Barta's bound for the XXZ model on a polyhedron of 8 triangles and 8 quadrilaterals

For 14 spins 1/2, H = Σ (−SᵢˣSⱼˣ − SᵢʸSⱼʸ + 0.5 SᵢᶻSⱼᶻ) over 28 bonds: the path 1–2–…–14, 1–3, 1–13, 2–4, 2–14, 3–11, 5–11, 5–14, 6–11, 6–14, 7–10, 8–10, 8–14, 9–12, 11–13, 12–14. Bound the lowest energy E with total Sᶻ = 0, and the step from E to the lowest energy with Sᶻ = 1.

Bounds are rounded outwards (lower ones down, upper ones up) unless marked “about”, and the stars' minima are rounded down. Errors and the step's range come from the printed bounds.

Every exchange element is −1/2, though the graph has odd loops, so E ≥ min Hψ/ψ for any ψ > 0 on the 3432 configurations with 7 spins down. If a counts antiparallel bonds, ψ = 1 has Hψ/ψ = 3.5 − 0.75a. As a is at most 22 and averages 28×2×7×7/(14×13) = 196/13, −13 ≤ E ≤ −7.807.

Take ψ = tᵃ with t = 1.16. Exchanging an antiparallel bond's spins adds −½t^(the change in a) to the diagonal energy. The worst configuration at each a:
a | configurations | down spins of the worst | Hψ/ψ
22 | 16 | {2,3,5,6,8,10,12} | −2 − ½(1 + 2t⁻¹ + 8t⁻³ + 8t⁻⁴ + t⁻⁵ + 2t⁻⁶) ≥ −8.783
21 | 16 | {1,2,5,6,8,10,12} | −1.75 − ½(2t + 1 + 2t⁻¹ + 4t⁻² + 5t⁻³ + 5t⁻⁴ + t⁻⁵ + t⁻⁶) ≥ −9.185
20 | 28 | {1,4,6,8,10,11,12} | −1.5 − ½(6 + 4t⁻¹ + 2t⁻² + 8t⁻³) ≥ −9.530
19 | 168 | {2,3,5,7,8,11,12} | −1.25 − ½(t² + t + 3 + 6t⁻¹ + 6t⁻² + 2t⁻³) ≥ −9.460
18 | 272 | {2,3,5,7,9,11,12} | −1 − ½(3t² + 2t + 4 + 4t⁻¹ + t⁻² + 4t⁻³) ≥ −9.556
17 | 408 | {1,3,5,7,9,11,12} | −0.75 − ½(t⁴ + 2t² + 3t + 4 + 4t⁻¹ + t⁻² + 2t⁻³) ≥ −9.478
16 | 612 | {2,3,6,7,9,11,12} | −0.5 − ½(6t² + 4t + 2 + 4t⁻¹) ≥ −9.581
15 | 592 | {1,3,5,6,7,9,11} | −0.25 − ½(t⁶ + t⁴ + 3t² + 5t + 1 + 3t⁻¹ + t⁻³) ≥ −9.406
14 | 492 | {1,3,5,6,9,10,11} | −½(4t⁴ + 2t² + 8t) ≥ −9.607
13 | 328 | {3…7,9,11} | 0.25 − ½(2t⁶ + t⁴ + 2t³ + 2t² + t + 1 + 3t⁻¹ + t⁻³) ≥ −8.692
12 | 268 | {1,3,5,6,7,10,11} | 0.5 − ½(2t⁶ + 2t⁴ + 2t³ + 2t² + 4t) ≥ −8.974
11 | 152 | {1,3…7,11} | 0.75 − ½(2t⁶ + t⁴ + t³ + 3t² + 3t + t⁻¹) ≥ −7.562
10 | 52 | {3…7,10,11} | 1 − ½(4t⁶ + 4t³ + 2t²) ≥ −8.341
9 | 16 | {1,2,3,4,7,8,10} | 1.25 − ½(2t⁶ + 3t⁵ + 2t⁴ + 2t) ≥ −7.308
8 | 12 | {1…6,11} | 1.5 − ½(4t⁴ + 2t³ + 2t²) ≥ −5.028
So E ≥ −9.607. Raising t worsens the row a = 14, and lowering it a = 18. Numerically, those values of a hold 5.7% and 18% of the true state's weight.

For comparison, a star of d bonds with Sᶻ = m has its lowest level at −Δ/4 − ½√((d+1)²/4 + (Δ² − 1)m²) if |m| ≤ (d − 1)/2, where Δ = 0.5 is the zz coupling. Its polarized states, at Δd/4, lie higher. H is half the sum of the stars of 3, 4 and 6 bonds around every site, with the minima −0.125 − 4/4, −0.125 − ½√(2.5² − 0.75×0.5²) and −0.125 − ½√(3.5² − 0.75×0.5²), so E ≥ ½(−4×1.125 − 8×1.357 − 2×1.862) = −9.54.

The eigenvector certifies −8.68738 ≤ E ≤ −8.68737. Barta's and Rayleigh's bounds, each optimized, with parameters counted after symmetry and errors relative to that upper end:
  tᵃ (1 parameter): −9.559 (10%) and −8.557 (1.5%)
  a factor per bond (6 parameters): −9.332 (7.4%) and −8.628 (0.68%)
  + pairs at distance 2 (15 parameters, 0.2 s): −8.993 (3.5%) and −8.6780 (0.11%)
  + all pairs (18 parameters, 0.2 s): −8.947 (3.0%) and −8.6810 (0.073%)
Rayleigh's best t is about 1.201, and at its unrounded value Barta's bound is about −10.4.

With 6 spins down, such functions give [−8.677, −8.4194]. So by them alone the step lies between −8.677 + 8.681 = 0.004 and −8.4194 + 8.947 = 0.5276. That sector's eigenvector certifies [−8.42499, −8.42498], and the two eigenvectors narrow the difference to [0.26238, 0.2624].